Lower bounds from smaller clusters, for charges (+3, −3, +1, −1) of masses (1.5, 1.5, 1, 1) in a plane

Four point charges move in a continuous plane, with H = Σ pᵢ²/2mᵢ + Σᵢ<ⱼ qᵢqⱼ/rᵢⱼ and ħ = 1. Particles 1 to 4 have charges +3, −3, +1, −1 and masses 1.5, 1.5, 1, 1. E is the bottom of the spectrum, at zero total momentum. Labels such as 12 name groups of particles. Bound E by splitting H.

Bounds are rounded outwards (lower ones down, upper ones up). Gaps, and percentages of them, come from the printed numbers.

If H is split into pieces, E is at least the sum of their ground energies. An attraction −g/r with kinetic energy νk²/2, where the momentum k is conjugate to the separation, has the ground energy −2g²/ν. An isolated pair has ν = 1/mᵢ + 1/mⱼ:
attracting pairs | g | ν | energy alone
12 | 9 | 4/3 | −121.5
14, 23 | 3 | 5/3 | −10.8
34 | 1 | 2 | −1

Drop the repulsions (13, 24) and divide each particle's kinetic energy equally among its attractions. Rounded down, the pairs get ν₁₂ = 2/3; ν₁₄ = ν₂₃ = 5/6; ν₃₄ = 1, so E ≥ −2[81/(2/3) + 2 × 9/(5/6) + 1/1] = −288.20. Better, particle 1 gives all to 12; 2 gives all to 12; 3 gives 0.86 to 23 and 0.14 to 34; 4 gives 0.86 to 14 and 0.14 to 34. Then ν₁₂ = 4/3; ν₁₄ = ν₂₃ = 0.86; ν₃₄ = 0.28, and E ≥ −2[81/(4/3) + 2 × 9/0.86 + 1/0.28] ≥ −170.51.

At zero total momentum p₁ can be eliminated, and any combination Σcₙpₙ with cⱼ − cᵢ = 1 (and c₁ = 0) is conjugate to the separation of i and j. A semidefinite program picks
k₁₂ = p₂ + 0.541p₃ + 0.459p₄, ν₁₂ = 1.324
k₁₄ = 0.059p₂ + 0.224p₃ + p₄, ν₁₄ = 1.227
k₂₃ = −0.059p₂ + 0.941p₃ + 0.165p₄, ν₂₃ = 1.227
k₃₄ = −0.007p₂ − 0.503p₃ + 0.497p₄, ν₃₄ = 0.511
To three decimals, Σνk² is 1.333p₂² + 1.665p₃² + 1.666p₄² + 1.332p₂·p₃ + 1.333p₂·p₄ + 1.333p₃·p₄, and twice the kinetic energy is 1.333p₂² + 1.667p₃² + 1.667p₄² + 1.333p₂·p₃ + 1.333p₂·p₄ + 1.333p₃·p₄. Unrounded, the latter minus the former is positive semidefinite. So E ≥ −2[81/1.324 + 2 × 9/1.227 + 1/0.511] ≥ −155.62.

A triple can also keep part of a repulsion. Each takes a positive part of the kinetic form, which fixes its three ν (rounded here, with their shares of the isolated values; the rest of each is spent in triples that lack that pair). Its energy is at least inf (hφ)/φ for its Hamiltonian h and any φ > 0 (Barta). Here log φ is a polynomial of 255 terms in compactified distances, and Bernstein expansions verify the infimum. With optimized shares:
124 (and likewise 123): potential −4.5/r₁₂ − 2.97/r₁₄ + 2.97/r₂₄, with ν₁₂ = 0.6667 (50%), ν₁₄ = 0.8503 (51%), ν₂₄ = 0.4695 (28%). Its pair 12 alone would have −60.75, and the triple is above −61.030.
234 (and likewise 134): potential −0.03/r₂₃ − 0.5/r₃₄ + 0.03/r₂₄, with ν₂₃ = 0.2720 (16%), ν₃₄ = 0.9851 (49%), ν₂₄ = 0.2219 (13%). Its pair 34 alone would have −0.508, and the triple is above −0.513.
So E ≥ −2 × 61.030 − 2 × 0.513 ≥ −123.09.

From above, the separately calculated fragments 12 + 34 give E ≤ −122.50, which 200 correlated Gaussians don't improve. Relative to that energy:
pieces | E ≥ | gap | seconds
pairs, equal shares | −288.20 | 135% | –
pairs, tuned shares | −170.51 | 39% | –
pairs, mixed momenta | −155.62 | 27% | 0.03
triples | −123.09 | 0.48% | 57
Thus −123.09 ≤ E ≤ −122.50, from the row for triples. Triples close 98% of the gap that pairs leave.

The rest is uncertified. The triples' own trial energies add up to −122.52, so up to about 97% of their gap comes from bounding them, and the rest from the splitting. With the repulsions dropped, the best triples would give about −154. The last column is the loss, relative to |E|, of the best splitting without that triple and its copies.
triple | loss without it
124 (×2) | 21%
234 (×2) | under 0.5%